Boundary terms in a cluster bound for the Hubbard model on a chain with pentagons and five sites per cell at n = 3/2

Spin-½ electrons move on an infinite one-dimensional lattice with sites A, B, C, D and E in each cell. Each cell's bonds, with the far end's cell offset in brackets, are of four types:
  α: A–B, B–E
  β: B–D, C–B(1)
  γ: C–D
  δ: D–C(1)
Coordination numbers are 1 for A and E, 4 for B, and 3 for C and D.

  H = −Σ_bonds t T_ij + Σ_sites U d_i,

with T_ij = Σ_σ (c†_iσ c_jσ + h.c.), n_i = n_i↑ + n_i↓ and d_i = n_i↑ n_i↓. Here t = 1 and U = 1. There are n = 3/2 electrons per site, or 15/2 per cell, and e is the ground-state energy per site.

Take the cluster A0 B0 C0 D0 E0 C1, with sites numbered 1 to 6 in that order. Sites are named by position, so B1 is site B of cell 1. Which equalities between the means of equivalent operators raise its lower bound on e most, starting from equal weights?

Bounds are rounded outwards (lower ones down, upper ones up). Gaps and percentages come from the printed numbers.

Averaging a ground state over the lattice's symmetries keeps its energy and gives equivalent terms equal means. The equivalent sites are A ~ E and C ~ D. So if a cluster operator h has the same total coefficient, for each type of term, as one cell of H − μ Σ n_i, then 5e − 7.5μ = ⟨h⟩, which is at least the lowest level λ of h over all sectors of particle number and Sᶻ. Each bound has its own best μ, and a cluster's means refer to a mixture of the lowest states of h with the right density. The cluster has the bonds α 12 25, β 24, γ 34, δ 46. Equal weights give
  h = −(T_12 + T_25 + T_34 + T_46) − 2 T_24 + (d_1 + d_2 + d_5) + (2/3)(d_3 + d_4 + d_6) − μ[(n_1 + n_2 + n_5) + (2/3)(n_3 + n_4 + n_6)],
and e ≥ −0.6732 at μ ≈ 1.63. The largest sector has 400 states. Some of the means that should agree are (uncertified)
  d_3 0.662, d_4 0.288, d_6 0.662;
  n_3 1.646, n_4 1.096, n_6 1.646.

Upper bounds come from trial states. Uncorrelated sites, filled at random so as to minimize just the on-site terms, have energy 0.5. A Hartree–Fock state with no appreciable local spins and about equal densities on equivalent sites gives e ≤ −0.4816. Matrix-product states of bond dimension 16, 40 and 100 give e ≤ −0.4617, −0.4804 and −0.4860. A gap is the distance from a lower bound to −0.4860, relative to the energy 0.5 + 0.4860 = 0.9860 gained over the uncorrelated sites.

If operators F and G are equivalent in the lattice, a multiple of F − G may be added to h, and the best one forces ⟨F⟩ = ⟨G⟩. Below, operators are averaged over the permutations generated by (1 5). We write X_ij = Σ_σ (c†_iσ c_jσ + h.c.) n_i,−σ. For the five types of operator whose means disagree most, among simple ones on up to three orbitals, imposing just the most violated relation gives
  n_6 − n_4, with mean 0.550: e ≥ −0.6431;
  d_6 − d_4, with mean 0.374: e ≥ −0.6531;
  X_34 − X_43, with mean 0.284: e ≥ −0.6464;
  X_64 − X_46, with mean 0.284: e ≥ −0.6464;
  n_4 d_6 − n_6 d_4, with mean 0.216: e ≥ −0.6626.
Each step below makes such trials and keeps the best, reoptimizing all coefficients. An arrow is a translation, and ~ another symmetry.
step | F | G | their sites | ⟨F⟩, ⟨G⟩ before | both after | lower bound | its rise as a share of the starting gap
1 | n_6 | n_4 | C1 ~ D0 | 1.646, 1.096 | 1.249 | −0.6431 | 16%
2 | n_3 | n_6 | C0 → C1 | 1.797, 1.249 | 1.430 | −0.5987 | 24%
3 | d_4 | d_3 | D0 ~ C0 | 0.504, 0.470 | 0.500 | −0.5960 | 1.4%
4 | d_4 | d_6 | D0 ~ C1 | 0.500, 0.472 | 0.496 | −0.5941 | 1.0%
5 | X_43 | X_34 | D0 C0 ~ C0 D0 | 0.653, 0.640 | 0.648 | −0.5939 | 0.1%
6 | X_46 | X_64 | D0 C1 ~ C1 D0 | 0.654, 0.642 | 0.650 | −0.5937 | 0.1%

Steps 5 and 6 bring in operators that h did not contain. Rounded to three decimals, the final certificate, at μ = 2.005, adds to h
  2.754(n_6 − n_4) + 1.377(n_3 − n_6) + 0.804(d_4 − d_3) + 0.804(d_4 − d_6) + 0.135(X_43 − X_34) + 0.135(X_46 − X_64).
With 0, 1, 2, … electrons the lowest levels are about 0.00, −5.70, −10.52, −12.94, −15.11, −16.71, −17.87, −17.90, −18.005, −18.006, −17.958, −16.63, −15.05. The proved minimum gives e ≥ [−18.0059 + 2.005 × 7.5]/5 ≥ −0.5937.

Optimizing the weights of H's terms imposes 4 relations and gives −0.5941. Whole families add to that:
family | more relations | lower bound | share of that gap closed
+ X_ij | 2 | −0.5937 | 0.4%
+ n_i d_j | 2 | −0.5938 | 0.3%
+ the families on up to two orbitals together | 4 | −0.5937 | 0.4%
The single families' largest mismatches at the optimized weights are X_46 0.653 against X_64 0.640; n_4 d_6 0.642 against n_6 d_4 0.640.
The last row took 0.2 s from a warm start, and the six chosen relations reach 100% of its gain over their starting point.

The gap 0.1077 of the best bound splits among the terms of H by the difference of their uncertified means:
term | coefficient per site | mean in the bound | in the best trial state | part of the gap
d_i on A and E | 0.4 | 0.744 | 0.764 | 0.008
d_i on B | 0.2 | 0.317 | 0.335 | 0.004
d_i on C and D | 0.4 | 0.496 | 0.475 | −0.008
T_ij on α bonds | −0.4 | 0.873 | 0.870 | 0.001
T_ij on β bonds | −0.4 | 1.120 | 0.924 | 0.078
T_ij on γ bonds | −0.2 | 0.889 | 0.863 | 0.005
T_ij on δ bonds | −0.2 | 0.889 | 0.791 | 0.020

Result: −0.5937 ≤ e ≤ −0.4860, a gap of 11%. The lower bound comes from step 6, as worked above.